Error bounds on the dipole moment μ_z of CaCl⁻

CaCl⁻ has a bond of 2.56 Å, with z pointing from Ca to Cl. Ĥ is the Coulomb Hamiltonian of 10 electrons (28 more are frozen) in 8 orbitals: 9σ² 10σ² 4π⁴ 11σ² of Hartree–Fock (RHF) in def2-TZVP, and the 3 virtual combinations closest to the ANO-RCC-MB space. Its rounded integrals define a finite-basis problem, not the continuum one. Energies are in mEh, with totals counted from E(RHF) = −1136.369 Eh. The Fock levels are 9σ −850 (91% on Cl), 10σ −284 (96% on Cl), 4π −261 (98% on Cl), 11σ −25 (99% on Ca), 5π 204 (98% on Ca) and 12σ 286 (91% on Ca). Percentages are uncertified weights of orbitals on atoms and, below, of vectors in excitations i → a of the RHF determinant (only the largest are listed).

ψ is the lowest of 328 ¹A₁ states (in C₂v), and A is the dipole moment μ_z, Σqz over all charges q, about the centre of nuclear charge (in D). Operators are projected on these states. Atomic orbitals are the valence ANO-RCC-MB functions, projected on the active orbitals and Löwdin-orthogonalized. Enclose ⟨A⟩ in ψ from the means E, a and standard deviations σ, Δ of Ĥ, A in trial states φ: Ritz vectors in the Hartree–Fock determinant's Krylov spaces. A sharp floor under the second level may be used. Bounds are rounded outwards. Widths are taken from the printed bounds; other table entries, intermediate steps and diagnostics use unrounded values.

As an exception, ratios quoted in the text come from the printed numbers. Bounds on sin θ are rounded up, and the worst-case cos θ down.

The one-electron matrix of A has the rounded eigenvalues −9.06, −6.43 (×2), −4.02, 0.19, 5.87 (×2), 12.8, and the frozen electrons add 35.00. Filling the unrounded ones from either end with 5 pairs gives A₋ = −16.6 ≤ A ≤ A₊ = 76.5. Shell by shell, RHF gives 35.001 (frozen electrons) − 2×6.339 (9σ) − 2×6.282 (10σ) − 4×6.367 (4π) + 2×9.999 (11σ) ≈ 4.29. The determinant's Δ² = 2×5.34² (11σ → 12σ) + 4×0.899² (4π → 5π) + 2×1.08² (10σ → 12σ) + … ≈ 7.92², and its σ² = 79.8² is 55% 11σ² → 5π², 9.8% 11σ² → 12σ² and 6.9% 9σ 4π → 5π 12σ. The second ¹A₁ level (86% 11σ → 12σ), rounded down, is β = 174. A verified Cholesky factorization of Ĥ − β plus a rank-one term proves that only ψ lies below it (this step needs the whole matrix, and is not timed below).

Write ψ = φ cos θ + χ sin θ, with χ ⊥ φ. Any admixture of levels above β adds to the spread of φ's energy, so (Temple, Eckart) tan θ ≤ σ/(β − E), which for Krylov 2 is 77.73/(174 + 10.9): at worst, sin θ = 0.3876 and cos θ = 0.9218. If B ⪰ 0 has mean b in φ, Cauchy–Schwarz gives ⟨B⟩ ≥ ⟨ψ|B|φ⟩²/b ≥ (b cos θ − Δ sin θ)²/b for a positive bracket (Weinhold). Here a = 4.27 and Δ = 7.649. For B = A + 16.6 the bracket is 20.87×0.9218 − 7.649×0.3876 = 16.27, so ⟨A⟩ ≥ −16.6 + 16.27²/20.87 ≈ −4.0. For B = 76.5 − A the bracket is 72.23×0.9218 − 7.649×0.3876 = 63.62, so ⟨A⟩ ≤ 76.5 − 63.62²/72.23 ≈ 20.5.

The same steps for each trial state, with the milliseconds taken to find it, give:
φ | dimension | ms | E | σ | a | Δ | sin θ ≤ | lower | upper
RHF | 1 | <0.1 | 0.0 | 79.8 | 4.29 | 7.92 | 0.418 | −4.9 | 22.7
Krylov 2 | 2 | 1 | −10.9 | 77.7 | 4.27 | 7.65 | 0.388 | −4.0 | 20.5
Krylov 4 | 4 | 1 | −18.0 | 34.8 | 3.81 | 7.53 | 0.179 | 0.6 | 8.8
Krylov 6 | 6 | 2 | −18.8 | 19.9 | 3.59 | 7.63 | 0.103 | 1.8 | 6.0
Krylov 8 | 8 | 2 | −19.1 | 10.5 | 3.46 | 7.73 | 0.0542 | 2.5 | 4.6
Krylov 12 | 12 | 3 | −19.2 | 2.22 | 3.34 | 7.79 | 0.0116 | 3.16 | 3.54
Krylov 16 | 16 | 4 | −19.2 | 0.677 | 3.29 | 7.79 | 0.00351 | 3.23 | 3.35
Krylov 24 | 24 | 6 | −19.2 | 0.0217 | 3.2811 | 7.79 | 0.000113 | 3.2793 | 3.2829

The RHF value, 4.29007, is first excluded by Krylov 12, and Krylov 24 proves that correlation in this space lowers ⟨A⟩ by 1.0071 to 1.0108 D. ⟨A⟩ is positive, as Krylov 4 is the first to prove. The width at Krylov 24 is 0.36% of 1.01, the distance from RHF's 4.29 to the uncertified true 3.28.

Diagonalization (uncertified) gives E₀ = −19.16 and ⟨A⟩ = 3.28121, and locates the slack. For some of the trial states, the table compares the bound on sin θ that an exact E₀ would allow with the true value, and then shows what the error χ is made of and how much it changes ⟨A⟩:
φ | E − E₀ | Eckart's √((E − E₀)/(β − E₀)) | true sin θ | χ | unsigned cosine of χ and (A − a)φ | linear term, sin 2θ ⟨χ, Aφ⟩ | ⟨A⟩ − a
Krylov 2 | 8.3 | 0.21 | 0.16 | 93% doubles | 0.34 | −0.83 | −0.99
Krylov 4 | 1.2 | 0.079 | 0.057 | 70% doubles | 0.59 | −0.51 | −0.53
Krylov 6 | 0.32 | 0.041 | 0.029 | 52% doubles | 0.70 | −0.31 | −0.31
Krylov 8 | 0.084 | 0.021 | 0.014 | 68% singles | 0.81 | −0.18 | −0.18
Krylov 12 | 0.0060 | 0.0056 | 0.0047 | 80% singles | 0.85 | −0.062 | −0.062

At Krylov 4, the bound on sin θ is 3.1 times the truth: it allows for an error only 193 above E₀, while the root-mean-square excitation is 611.

With Krylov 24's sin θ ≤ 0.000113, other observables are bounded too:
observable | range | RHF | a | Δ | lower | upper
local spin of Cl, S² of the electrons in its valence atomic orbitals | [0, 3.75] | 0.1852 | 0.19572 | 0.363 | 0.19564 | 0.19581
Ca–Cl spin correlation, the scalar product of the valence spins on the two atoms | [−3.75, 0] | −0.1852 | −0.19572 | 0.363 | −0.19581 | −0.19564

Varying Ca–Cl, with new orbitals, Krylov 24 gives:
Ca–Cl | β − E | σ | sin θ ≤ | range | a | Δ | lower | upper
2.20 Å | 188 | 0.0153 | 8.14×10⁻⁵ | [−15, 67.8] | 4.4916 | 7.71 | 4.4903 | 4.4929
2.56 Å | 193 | 0.0217 | 0.000113 | [−16.6, 76.5] | 3.2811 | 7.79 | 3.2793 | 3.2829
3.00 Å | 187 | 0.0284 | 0.000153 | [−19, 87] | 1.2569 | 7.99 | 1.2544 | 1.2594
3.50 Å | 174 | 0.0296 | 0.000170 | [−21, 99] | −1.4125 | 8.16 | −1.4154 | −1.4097
4.10 Å | 163 | 0.0240 | 0.000148 | [−23, 114] | −4.6829 | 8.11 | −4.6853 | −4.6805

So ⟨A⟩ falls at each step from 2.20 Å to 4.10 Å, and it has opposite signs at 3.00 Å and 3.50 Å.